An acceptor in a spherical valence band in an exchange field

The Luttinger parameters are γ₁ = 1 and γ₂ = γ₃ = 0.4. With spin-3/2 matrices J, in effective atomic units, H = p² − 0.4(p·J)² − J_z − 1/r. Enclose E, the lowest level with F_z = L_z + J_z = 3/2 and even parity, in the 3D continuum.

Bounds are rounded outwards (lower ones down, upper ones up), and each ε up to which W ≥ 0 is proved is rounded down. Gaps and percentages come from the printed numbers.

The bands' inverse masses are 0.2 and 1.8. At p = 0 the states J_z = 3/2, 1/2, −1/2, −3/2 have energies −1.5, −0.5, 0.5 and 1.5, so the lowest edge is E₀ = −1.5. The kinetic energy is ½p·Gp for a 12×12 matrix G, whose symmetric choice has eigenvalues −0.6 (×4), 1.4 (×6) and 3 (×2). The momenta commute, so 0.8iε_abc J_c can be added to G_ab for free, which makes them 0.2 (×10) and 5 (×2).

The kinetic energy is at least 0.1p², and the sector's lowest Coulomb level has n = 1, so E ≥ −1/(2·0.2·1²) − 1.5 ≥ −4.000. From above, the trial function e^(−λr) with nℓ, m, spin = 1s, 0, 3/2 has ⟨H⟩ = 0.5λ² − λ − 1.5, and λ = 1 gives E ≤ −2.

To prove E ≥ ε, show that H − ε has no negative eigenvalue. For a share t of the kinetic energy, write H − ε = [t(p² + λ²)/2 − 1/r] + W. The bracket is diagonal in the Sturmians, which are Coulomb functions with the common exponent λ and ⟨1/r⟩ = 1. Its entries are tλn − 1, with n = radial nodes + ℓ + 1, so only the first few are negative. W is a sum of squares ‖Xψ‖². Projecting each Xψ on a few Sturmians can only lower it, and leaves a finite matrix (Bazley–Fox).

Take t = 0.19, λ = 3.9 and ε = −2.945, so that W = ½p·(G − 0.19)p + diag(0.00005, 1.00005, 2.00005, 3.00005). Drop the last term, which is positive. Let c₁ to c₁₀ be ψ's coefficients on (nℓ, m, spin) = (1s, 0, 3/2), (2s, 0, 3/2), (3s, 0, 3/2), (3d, 2, −1/2), (3d, 1, 1/2), (3d, 0, 3/2), (4s, 0, 3/2), (4d, 2, −1/2), (4d, 1, 1/2), (4d, 0, 3/2). The bracket is nonnegative on all others, and on these it gives
  −0.259c₁² + 0.482c₂² + 1.223c₃² + 1.223c₄² + 1.223c₅² + 1.223c₆² + 1.964c₇² + 1.964c₈² + 1.964c₉² + 1.964c₁₀².
Projected on n ≤ 3, the term in p·(G − t)p adds
  1.422(c₁ + (√2/3)c₂ − (√3/3)c₃ + 1.140c₄ − 1.140c₅ + (80√6/243)c₆ − (1/3)c₇ + 0.4656c₈ − 0.4656c₉ + 0.3292c₁₀)²
  + 1.580(c₂ − (√2/2)c₇ + (80/81)c₈ − (80/81)c₉ + (40√2/81)c₁₀)²
  + 0.04651(c₄ − 0.4969c₅ + 0.3514c₆ + (√6/6)c₈ − 0.2029c₉ + 0.1434c₁₀)²
  + 0.03503(c₅ − 0.2347c₆ + (√6/6)c₉ − 0.09583c₁₀)²
  + 0.02728(c₆ + (√6/6)c₁₀)²
  + 0.03876(c₈ − 0.4969c₉ + 0.3514c₁₀)²
  + 0.02919(c₉ − 0.2347c₁₀)²
  + 0.02274(c₁₀)².
The sum has the diagonal 1.16, 2.38, 1.70, 3.12, 3.12, 2.18, 2.91, 3.86, 3.86, 2.92. Eliminating c₁₀ down to c₁ gives the pivots 2.92, 3.26, 2.76, 2.25, 2.07, 2.23, 1.80, 1.32, 0.970, 0.020. With no negative pivots, E ≥ −2.945.

Now every square is projected on n ≤ N + 1 and ℓ ≤ max ℓ + 1. The upper bound is Rayleigh–Ritz's on n ≤ N, with its own λ, and both are checked in interval arithmetic.
N | max ℓ | functions | λ | t | lower | upper | gap/binding | seconds, given λ
1 | 0 | 1 | 4 | 0.18 | −2.95 | −2.00 | 0.90 | 0.1
2 | 1 | 2 | 3.5 | 0.19 | −2.70 | −2.00 | 0.67 | 0.2
3 | 2 | 6 | 3.5 | 0.18 | −2.603 | −2.464 | 0.13 | 0.1
5 | 4 | 18 | 3 | 0.198 | −2.568 | −2.537 | 0.029 | 0.1
7 | 5 | 34 | 3 | 0.198 | −2.5589 | −2.5479 | 0.010 | 0.1
10 | 6 | 74 | 3 | 0.198 | −2.5549 | −2.5509 | 0.0038 | 0.2
14 | 7 | 122 | 3 | 0.198 | −2.5532 | −2.55178 | 0.0013 | 0.3
20 | 8 | 242 | 3 | 0.198 | −2.55249 | −2.55198 | 4.8e-4 | 0.6
28 | 10 | 442 | 3 | 0.198 | −2.55222 | −2.552028 | 1.8e-4 | 2
36 | 12 | 698 | 3 | 0.198 | −2.552124 | −2.552034 | 8.6e-5 | 4
The binding energy obeys 1.052034 ≤ E₀ − E ≤ 1.052124, and relative gaps use its lower end. The earlier lower bounds fall short of the best upper one by 138% (heaviest mass) and 37% (the worked projection).

Keeping only the lowest angular momenta, at N = 20 and the same λ, with t searched afresh:
max ℓ | its weight in ψ at N = 36 (uncertified) | lower | upper
0 | 0.7666 | −3.04 | −1.99
2 | 0.2309 | −2.5567 | −2.539
4 | 0.0024 | −2.55250 | −2.55194
6 | 8.6e-6 | −2.55249 | −2.55198

At N = 20 and λ = 3, a small t leaves more Sturmians with tλn < 1, and a large t makes W ≥ 0 fail sooner:
t | 1/(tλ) | W ≥ 0 is proved up to ε = | lower
0.02 | 16.7 | −1.590 | none found
0.05 | 6.67 | −1.725 | −2.5586
0.1 | 3.33 | −1.950 | −2.5542
0.19 | 1.75 | −2.355 | −2.55256
0.198 | 1.68 | −2.391 | −2.55249

The best Ritz function's moments (uncertified), with the first trial's in brackets, are ⟨1/r⟩ ≈ 2.42 (1.00), ⟨r⟩ ≈ 0.693 (1.50), ⟨p²⟩ ≈ 9.37 (1.00), ⟨J_z⟩ ≈ 1.34 (1.50) and ⟨J_z²⟩ ≈ 2.01 (2.25).

Other levels, bounded the same way:
sector | level | lower | upper | level − E ≥ | ≤
F_z = 1/2, even | 1 | −1.8781 | −1.8773 | 0.6739 | 0.6749
F_z = 3/2, odd | 1 | −1.8695 | −1.8693 | 0.6825 | 0.6829
F_z = 1/2, odd | 1 | −1.6602 | −1.6601 | 0.8918 | 0.8921

The sector's lowest level of H + gJ_z is concave in g, and its slope is the mean ⟨J_z⟩. So the chords between lower bounds at ±g and E ≤ −2.552034 enclose that mean.
g | lower at g | lower at −g | mean ≥ | ≤
0.3 | −2.155231 | −2.958599 | 1.322 | 1.356
0.03 | −2.511958 | −2.592398 | 1.3358 | 1.3455
0.003 | −2.548103 | −2.556159 | 1.310 | 1.375